Weighted clusters for the spin-1 Heisenberg model on the sodalite net

Spins 1 sit on the infinite sodalite net (the edges of packed truncated octahedra). Its 3D cell has six sites (A1 to A6), and A5(0,0,−1) is A5 shifted by (0,0,−1) cells. Each cell's twelve bonds are equivalent, with J = 1: A1–A2, A1–A3, A1–A4, A1–A5(0,0,−1), A2–A3(−1,0,0), A2–A5, A2–A6, A3–A4(0,−1,0), A3–A6(0,−1,−1), A4–A5(1,1,0), A4–A6, A5–A6(0,−1,0).
H = Σ J Sᵢ·Sⱼ counts each bond once, with ħ = 1. Bound the ground-state energy per site, e.

Bounds are rounded outwards (lower ones down, upper ones up), and a tiny safety margin can shift even round values. Gaps and percentages come from the printed numbers.

Let c be the mean of ⟨S·S⟩ over the bonds. Then e = 2c. Adding angular momenta shows 4c ≥ −5 on a four-arm star (A1, A2, A3, A4, A5(0,0,−1)). Multiplying by 0.5 gives e ≥ −2.5000.

Any state bounds e from above. These repeat a unit along the given cell vectors, perhaps with commuting or disjoint gates on top, so that interval arithmetic can evaluate them on the infinite lattice.
optimized unit | repeated by | e ≤
twelve unentangled spins | (1,1,0) (1,0,1) (0,1,1) | −2 + 10⁻⁶
twelve spins with 24 commuting gates exp(−iθSᶻSᶻ), one a bond, in local axes | (1,1,0) (1,0,1) (0,1,1) | −2.2649
one 10-site, one 8-site and one 6-site cluster | (2,2,0) (1,0,1) (0,1,1) | −2.1665
one 10-site, one 8-site and one 6-site cluster joined by six 3-site and three 2-site gates | (2,2,0) (1,0,1) (0,1,1) | −2.2598

For Anderson's cluster bound, spread one cell's total coupling, 12 for c, over the matching terms in a cluster, to make an operator W. Averaged over its symmetry copies, ⟨W⟩ = 6e in the ground state, so e ≥ λ/6 for its lowest eigenvalue λ. The weights can be tuned, and other terms added with weights that cancel over equivalent places, since neither changes that average. These are six of 24 clusters tried with tuned weights, each the best trade-off of bound and simplicity in its size range, except II, picked as a weaker contrast:
I, A1 with three of its four neighbours: A1, A2, A3, A5(0,0,−1)
II, a square: A1, A2, A6, A4
III, A1 with its four neighbours: A1, A2, A3, A4, A5(0,0,−1)
IV, a square with two of its eight neighbours: A1, A2, A6, A4, A3(0,1,0), A5(1,1,0)
V, a square with four of its eight neighbours: A1, A2, A6, A4, A3, A5(0,1,0), A5(0,0,−1), A3(0,1,1)
VI, a square with six of its eight neighbours: A1, A2, A6, A4, A3(0,1,0), A5(1,1,0), A3, A5(0,1,0), A5(0,0,−1), A3(0,1,1)

The table has certified lower bounds on e, with the number of free weights in brackets. The gap is from a row's best bound to the best trial state's energy, relative to that energy's magnitude, 2.2649.
cluster | sites | bonds | equal weights | tuned weights | added pair terms | added four-site terms | gap | seconds
I | 4 | 3 | −2.6667 | −2.6667 (1) | −2.6667 (2) | none free | 18% | <0.1
II | 4 | 4 | −3.0001 | none free | none free | none free | 32% | <0.1
III | 5 | 4 | −2.5001 | none free | none free | none free | 10% | <0.1
IV | 6 | 6 | −2.6057 | −2.5001 (2) | −2.5001 (8) | −2.5001 (10) | 10% | 0.4
V | 8 | 8 | −2.4747 | −2.4723 (1) | −2.4231 (6) | −2.4231 (8) | 7.0% | 1
VI | 10 | 10 | −2.4921 | −2.4542 (3) | −2.4229 (18) | not run | 7.0% | 12
On VI, tuned weights close 17% of the gap from −2.4921 and added pair terms 14%.

Number the sites of VI from 1 to 10. Each row's terms share its weight evenly.
for | terms | equal weight | mean in a ground state of that W | tuned weight
c | 1–2, 2–3 | 2.4 | −1.219 | 2.1
c | 1–4, 3–4 | 2.4 | −1.017 | 4.1
c | 1–7, 1–9, 3–8, 3–10 | 4.8 | −1.311 | 3.8
c | 4–5, 4–6 | 2.4 | −1.372 | 2
Equal weights let c be −1.372 on 4–5 but −1.017 on the equivalent 1–4. Tuning gives these two terms the weights 1.0 and 2.1, and both means become −1.227 in a mixture of the tuned W's lowest states. For total Sᶻ = 0, 1, 2, 3, 4, W's lowest levels are −14.7253, −14.7253, −14.7253, −14.3591, −13.8062, and no other sector goes below the least of them. With these rounded weights, interval Cholesky factorization proves W ≥ −14.7254, so e ≥ −2.4543. The table's −2.4542 comes from a separate certificate, with the weights tuned to seven decimals.

That optimum still tells apart operators that the lattice makes equivalent. Added terms equalize the set below, the best of up to four tried, using three of the 15 further free weights.
added terms | mean beforehand | weight
S·S on 1–3 | 0.891 | −3
S·S on 2–4 | 0.976 | 1.402
S·S on 5–6 | 1.000 | 0.025
S·S on 7–9, 8–10 | 1.000 | 1.573
The four earlier weights are now 2.76, 2.831, 6.32, 0.089. With this rounding, W ≥ −14.5402, so e ≥ −2.4234, a gain of 0.0309. The table's −2.4229 comes from a separate certificate, with all 18 free weights tuned to seven decimals.

The best lower bound is the table's entry for VI with added pair terms, whose certificate isn't printed. So −2.4229 ≤ e ≤ −2.2649, which is 0.2649 to 0.4229 below the unentangled state's −2. Quantum Monte Carlo on 1296 sites at temperature 1/20 gives an uncertified −2.3121 ± 0.0004, 70% of the way from the lower bound to the upper.